Band minimum with Rashba spin–orbit coupling and a Zeeman term, in a hexagonal lattice with plane group p6mm

A spin-½ particle in the infinite plane has H = p² + 0.6 p₁σy − 0.6 p₂σx + 0.2 σz + V, where p₁ and p₂ are the components of −i∇ along ∇x and across it (on the side of ∇y), and

V = −0.2 C₁ − 0.1 C₂
C₁ = cos x + cos y + cos(x − y)
C₂ = cos(2x − y) + cos(x − 2y) + cos(x + y)

The coordinates are the phases bᵢ·r of the cell's reciprocal basis, so ∇² = ∂x² + ∂x∂y + ∂y², with energies in units of ħ²b₁²/2m. Reciprocal vectors G = (h, j) have integer entries, and |G|² = h² + hj + j². Bound its least energy E₁ over all Bloch vectors.

Bounds are rounded outwards (lower ones down, upper ones up), and squared distances are rounded up. Percentages come from the printed numbers.

Term by term, V ≥ v = −(0.2×3 + 0.1×3) = −0.9. First bound E₀, the least energy of p² + V, whose eigenfunction is positive and so fully symmetric.

function | t = p² | mean square
f₁ = 1 | 0 | 1
f₂ = cos x + cos y + cos(x − y) | 1 | 3/2
f₃ = cos(2x − y) + cos(x − 2y) + cos(x + y) | 3 | 3/2
f₄ = cos 2x + cos 2y + cos(2x − 2y) | 4 | 3/2
f₅ = cos(3x − 2y) + cos(3x − y) + cos(2x − 3y) + cos(2x + y) + cos(x − 3y) + cos(x + 2y) | 7 | 3

C₁f₁ = f₂
C₂f₁ = f₃
Vf₁ = −0.2 f₂ − 0.1 f₃
C₁f₂ = (3/2) f₁ + f₂ + f₃ + (1/2) f₄
C₂f₂ = f₂ + f₄ + (1/2) f₅
Vf₂ = −0.3 f₁ − 0.3 f₂ − 0.2 f₃ − 0.2 f₄ − 0.05 f₅

Orthogonal to f₁ and f₂, p² + V ≥ t + v ≥ 3 − 0.9 = 2.1. So E = −0.094 is a lower bound if the Schur complement of p² + V − E on f₁ and f₂ is nonnegative. Each other function lowers that by at most the product of its couplings over t + v − E, which leaves [[a, b], [b, c]], with
a = 0.094 − 0.015/2.194 ≥ 0.0871
c = 1.191 − 0.06/2.194 − 0.06/3.194 − 0.0075/6.194 ≥ 1.1436
|b| = |−0.3 − 0.03/2.194| ≤ 0.3137
As a > 0 and ac ≥ b², E₀ ≥ −0.094. From above, f₁ + u f₂ has energy (−0.6 u + 1.05 u²)/(1 + 1.5 u²), and u = 0.26 gives E₀ ≤ −0.077. More functions give −0.0894 ≤ E₀ ≤ −0.0893.

Without V the least energy is min [p² − √(0.36 p² + 0.04)] = −0.2, so E₁ ≥ −1.100. Multiplying the minimizing spinor plane wave by that eigenfunction gives E₁ ≤ E₀ − 0.2 ≤ −0.289. Completing squares, H = (p₁ + 0.3σy)² + (p₂ − 0.3σx)² − 0.18 + 0.2σz + V. A gauge field, even a matrix one, can't bring the kinetic energy below that of the spinor's modulus, so this diamagnetic inequality gives E₁ ≥ E₀ − 0.18 − 0.2 ≥ −0.470. Or give a share s of p² to the spin terms and the rest to V, and add the two parts' least energies. These rows include the best of s = 0.1, 0.2, …, 0.9:

s | spin part ≥ | lattice part ≥ | E₁ ≥
0.2 | −0.473 | −0.119 | −0.592
0.4 | −0.270 | −0.168 | −0.438
0.6 | −0.217 | −0.255 | −0.472

V's symmetries, with the spin turned to match and time reversed for each reflection, leave 1/12 of the zone, a triangle with corners Γ = (0, 0), M = (1/2, 0) and K = (1/3, 1/3). Keep 74 spinor waves, and use H ≥ p² − 0.6 |p| − 1.1 on the rest, with |p| ≥ |G| − max |k|, in a Schur complement at energy 0.4, to get a lower matrix. Cut the domain into cells, and let μ be the lower matrix's least eigenvalue at k, which is at most the lowest band there. For any point c, μ − |k − c|² is concave in k, so its least value at the corners bounds the whole cell. With rounded entries, eight triangles give E₁ ≥ −0.333:

corners | μ there | c | squared distance to c | least difference
Γ, (1/8, 0), (1/24, 1/24) | −0.326, −0.325, −0.326 | (0.06, 0) | 0.004, 0.005, 0.002 | −0.330
(1/24, 1/24), (1/8, 0), (1/12, 1/12) | −0.326, −0.325, −0.324 | (0.08, 0.03) | 0.002, 0.002, 0.004 | −0.328
(1/12, 1/12), (1/4, 0), (1/6, 1/6) | −0.324, −0.320, −0.317 | (0.15, 0.07) | 0.004, 0.008, 0.012 | −0.329
(1/8, 0), (1/4, 0), (1/12, 1/12) | −0.325, −0.320, −0.324 | (0.15, 0.03) | 0.003, 0.008, 0.004 | −0.328
(1/6, 1/6), (1/3, 1/12), K | −0.317, −0.310, −0.300 | (0.23, 0.23) | 0.013, 0.018, 0.033 | −0.333
(1/4, 0), (1/3, 1/12), (1/6, 1/6) | −0.320, −0.310, −0.317 | (0.22, 0.07) | 0.004, 0.015, 0.008 | −0.325
(1/4, 0), M, (1/3, 1/12) | −0.320, −0.305, −0.310 | (0.34, 0) | 0.009, 0.026, 0.007 | −0.331
(1/3, 1/12), M, K | −0.310, −0.305, −0.300 | (0.4, 0.16) | 0.016, 0.020, 0.023 | −0.326

Ritz's value at Γ gives E₁ ≤ −0.325637. The slack is the distance to the best upper bound, as a share of E₀ − E₁ ≈ 0.236. Now bisect the worst cell repeatedly, each half keeping its parent's bound if that is better. Here the corner values and distances aren't rounded.

method | E₁ ≥ | slack | time
diamagnetic | −0.470 | 61% | –
sharing, s = 0.4 | −0.438 | 48% | –
one triangle | −0.397 | 30% | 4 ms
eight triangles | −0.3299 | 1.8% | 61 ms
30 triangles | −0.325689 | 0.022% | 0.2 s

So −0.325689 ≤ E₁ ≤ −0.325637. The spin terms gain between 1.18 and 1.19 times what they do without V. At other couplings:

spin–orbit terms times | E₀ − E₁ | without V | a near-best k
0.5 | [0.207, 0.208] | 0.200 | (0, 0)
1 | [0.236, 0.237] | 0.200 | (0, 0)
1.5 | [0.358, 0.359] | 0.252 | (0.33, 0.33)